A ring of 22 squares around 1/4 of a flux quantum

· A B C D ·
E F ○ ○ G H
I J ○ K L M
N O P Q R S
· T U V · ·

A flux f = 1/4 threads the hole ○, and the lettered unit squares are field-free, with Neumann walls. Bound the lowest eigenvalue λ₁ of the continuum magnetic Laplacian.

Bounds, including those on the difference between two levels, are rounded outwards (lower ones down, upper ones up). Gaps and that difference come from the printed bounds.

For an upper bound, let ψ have constant modulus, and let its phase change only across the strips from the hole to the outside: B and C of length 1; EF, GH, IJ and PU of length 2; KLM and KQV of length 3. They cross at right angles in K, and add like resistors, to Σ1/length = 14/3, so λ₁ ≤ (π/2)²/(22×14/3) ≤ 0.0241.

From below, split ψ into its means on the squares and a remainder, which costs at least π². That gives 1/λ₁ ≤ 1/a + 1/π², where a is the lowest level of the squares' graph Laplacian, with the phase π/2 on OP and TU. Less 0.0117, that matrix has these Gaussian pivots:

square | neighbours | diagonal | pivot
A | B F | 1.9883 | 1.988
B | A C | 1.9883 | 1.485
C | B D | 1.9883 | 1.315
D | C G | 1.9883 | 1.228
E | F I | 1.9883 | 1.988
F | A E J | 2.9883 | 1.671
G | D H L | 2.9883 | 2.148
H | G M | 1.9883 | 1.523
I | E J N | 2.9883 | 2.332
J | F I O | 2.9883 | 1.649
K | L Q | 1.9883 | 1.988
L | G K M R | 3.9883 | 2.871
M | H L S | 2.9883 | 1.733
N | I O | 1.9883 | 1.367
O | J N P T | 3.9883 | 2.061
P | O Q U | 2.9883 | 2.503
Q | K P R V | 3.9883 | 2.967
R | L Q S | 2.9883 | 2.001
S | M R | 1.9883 | 0.529
T | O U | 1.9883 | 1.376
U | P T V | 2.9883 | 1.362
V | Q U | 1.9883 | 0.0013

All 22 are positive, so a > 0.0117 and λ₁ ≥ 0.0116. On Crouzeix–Raviart triangles of diameter h:

h | edges | Liu's bound | linear Ritz | gap/Ritz | time
1 | 147 | 0.0129 | 0.0163 | 21% | 20 ms
1/2 | 558 | 0.0138 | 0.0152 | 9.2% | 30 ms
1/4 | 2172 | 0.01417 | 0.01469 | 3.5% | 50 ms
1/8 | 8568 | 0.01432 | 0.01453 | 1.4% | 0.3 s

Given Liu's bound on a higher level, Lehmann–Goerisch with quartic elements encloses two.

f | graph bound | given | λ₁ | λ₂ | strips' bound
1/16 | 0.000755 | λ₃ ≥ 0.32 | 0.0009257 to 0.0009258 | 0.1984 to 0.1985 | 3π²/19712 ≤ 0.00151
1/8 | 0.00300 | λ₃ ≥ 0.34 | 0.003686 to 0.003687 | 0.1829 to 0.1830 | 3π²/4928 ≤ 0.00601
1/4 | 0.0116 | λ₃ ≥ 0.395 | 0.01442 to 0.01443 | 0.1441 to 0.1442 | 3π²/1232 ≤ 0.0241
3/8 | 0.0246 | λ₃ ≥ 0.459 | 0.03047 to 0.03048 | 0.1086 to 0.1087 | 27π²/4928 ≤ 0.0541
7/16 | 0.0308 | λ₃ ≥ 0.489 | 0.03824 to 0.03825 | 0.09585 to 0.09587 | 21π²/2816 ≤ 0.0737
1/2 | 0.0336 | λ₃ ≥ 0.504 | 0.04181 to 0.04182 | 0.09059 to 0.09060 | 3π²/308 ≤ 0.0962

At f = 1/2 they avoid crossing by 0.0487 to 0.0488, and the lower quartic state has these probabilities, in percent and uncertified:

  · 1.1 0.2 0.5 1.9   ·
3.4 2.6   ○   ○ 3.8 4.5
4.4 4.4   ○ 6.0 5.5 5.5
5.3 5.7 6.4 6.5 6.3 6.1
  · 6.4 6.7 6.8   ·   ·